A particle in a polyomino of 16 squares with two partitions

· A B C D ·
E F G H I ·
J K L M N O
P · · · · ·

A to P are unit squares. Walls of zero thickness stand between C and H and between L and M. Bound the lowest eigenvalue λ of the continuum −∇² in the lettered region, with ψ = 0 on its walls. Which shared edges matter most to the lower bound?

Bounds are rounded outwards (lower ones down, upper ones up). Gaps and losses come from the printed bounds.

Enlarging the region lowers λ, so the enclosing 6×4 box gives λ ≥ π²(1/36 + 1/16) ≥ 0.8910. Rounding it into a disc of the same area 16 also lowers it (Faber–Krahn), so λ ≥ 2.4048²π/16 ≥ 1.135. Along a wall-to-wall chord of length ℓ, the kinetic energy is at least π²/ℓ² per unit probability. Summed over the axis-parallel chords through a point, 1/ℓ² is 1/25 + 1/9 = 34/225 in E, F, G and I; 1/16 + 1/9 = 25/144 in A, B and D; 1/9 + 1/9 = 2/9 in J, K, L and N; 1/25 + 1/4 = 29/100 in H; 1/9 + 1/4 = 13/36 in M; 1/16 + 1 = 17/16 in C; and no less in O and P. So λ ≥ 34π²/225 ≥ 1.491.

The inscribed 2×3 rectangle ABFGKL gives λ ≤ 13π²/36 ≤ 3.565. A better trial state mixes the normalized ground states of three rectangles, each extended by zero: u₁ on ABFGKL (2×3, level 3.565), u₂ on EFGJKL (3×2, level 3.565) and u₃ on EFGHI (5×1, level 10.27). Where they overlap, (∫uᵢuⱼ, ∫∇uᵢ·∇uⱼ) is (0.656, 1.44) for u₁u₂; (0.528, 0.788) for u₁u₃; (0.439, 1.26) for u₂u₃. These are rounded to the safe side, and ψ = 10u₁ + 9u₂ + u₃ has ∫ψ² ≥ 318.542 and ∫|∇ψ|² ≤ 953.175, so λ ≤ 2.993.

Hersch's method gives each shared edge its own number p, and adds p∫ψ² over that edge to the energy on one side and −p∫ψ² on the other, which changes nothing in total. Each square then separates into intervals with these Robin coefficients at their ends (∞ at walls), and λ is at least the lowest square's level. The table gives each interval's two coefficients and its ground state, with rounded constants and coordinates measured within the square, and adds up the exact levels, each rounded down.

square | x ends: ground state | y ends: ground state | level ≥
A | (∞, 0): sin(πx/2) | (−1, ∞): (1−y) | 2.467
B | (0, 2.7): cos(1.16x) | (−0.7, ∞): sin(0.921(1−y)) | 1.354 + 0.847 = 2.201
C | (−2.7, −0.9): cosh(2.74(1−x) − 0.34) | (∞, ∞): sin(πy) | −7.533 + 9.869 = 2.336
D | (0.9, ∞): sin(1.99(1−x)) | (−1.5, ∞): sinh(1.29(1−y)) | 3.978 − 1.659 = 2.319
E | (∞, −1.2): sinh(0.790x) | (0.3, ∞): sin(1.74(1−y)) | −0.625 + 3.032 = 2.407
F | (1.2, 0.1): cos(0.985x − 0.88) | (0.4, 1): cos(1.09y − 0.35) | 0.969 + 1.193 = 2.162
G | (−0.1, 1.5): sin(0.914(1−x) + 0.55) | (0.9, 0.7): cos(1.18y − 0.65) | 0.836 + 1.401 = 2.237
H | (−1.5, 0.3): cosh(1.59(1−x) + 0.19) | (1.6, ∞): sin(2.20(1−y)) | −2.522 + 4.838 = 2.316
I | (−0.3, ∞): sin(1.35(1−x)) | (−0.4, 1.5): sin(0.603(1−y) + 0.38) | 1.829 + 0.363 = 2.192
J | (∞, −0.5): sin(1.17x) | (2.7, −0.3): sin(0.927y + 0.33) | 1.358 + 0.859 = 2.217
K | (0.5, 0.2): cos(0.802x − 0.56) | (∞, −0.4): sin(1.26y) | 0.643 + 1.598 = 2.241
L | (−0.2, ∞): sin(1.43(1−x)) | (∞, −0.9): sin(0.542y) | 2.050 + 0.294 = 2.344
M | (∞, 1.1): sin(2.06x) | (∞, −1.6): sinh(1.43y) | 4.247 − 2.031 = 2.216
N | (−1.1, 2.7): sinh(0.955(1−x) + 0.37) | (∞, 0.4): sin(1.79y) | −0.912 + 3.206 = 2.294
O | (−2.7, ∞): sinh(2.67(1−x)) | (∞, ∞): sin(πy) | −7.153 + 9.869 = 2.716
P | (∞, ∞): sin(πx) | (∞, −2.7): sinh(2.67y) | 9.869 − 7.153 = 2.716

Hence λ ≥ 2.162, set by F. Subdividing tightens this. Each row below uses the optimal p on its grid for the lower bound, and Rayleigh–Ritz with piecewise biquadratic functions for the upper one. Graded parts grow as 1:3:5:… from both ends.

parts per side | numbers p | functions | lower | upper | gap/upper | time
1 | 20 | 40 | 2.244 | 2.562 | 12% | 6 ms
2 equal | 104 | 208 | 2.339 | 2.524 | 7.3% | 20 ms
4 equal | 464 | 928 | 2.408 | 2.505 | 3.9% | 30 ms
8 equal | 1952 | 3904 | 2.447 | 2.496 | 2.0% | 0.2 s
8 graded | 1952 | 3904 | 2.467 | 2.490 | 0.92% | 0.1 s
16 graded | 8000 | 16000 | 2.4810 | 2.4877 | 0.27% | 0.7 s

The certificate's 2.162 closes 67% of the gap between the chords' 1.491 and the upper bound 2.4877.

The undivided squares give 2.244 with optimal p. Here one edge at a time is held at p = 0, a plain Neumann cut, and the others are re-optimized.

edge | size of its best p | λ ≥ | loss
G–H | 1.52 | 1.940 | 0.304
E–F | 1.26 | 1.972 | 0.272
A–F | 1.05 | 2.002 | 0.242
G–L | 0.93 | 2.048 | 0.196
B–G | 0.70 | 2.091 | 0.153
B–C | 2.72 | 2.101 | 0.143
H–M | 1.59 | 2.128 | 0.116
F–K | 0.39 | 2.173 | 0.071
J–P | 2.78 | 2.176 | 0.068
J–K | 0.48 | 2.213 | 0.031
M–N | 1.10 | 2.227 | 0.017
F–G | 0.12 | 2.234 | 0.010
E–J | 0.33 | 2.234 | 0.010
K–L | 0.20 | 2.237 | 0.007

No other edge costs more than the last row. The largest p, 2.78 at N–O (tied with one other), isn't the most needed: its two squares hold <0.1% of the best trial state, and those of G–H hold 24%.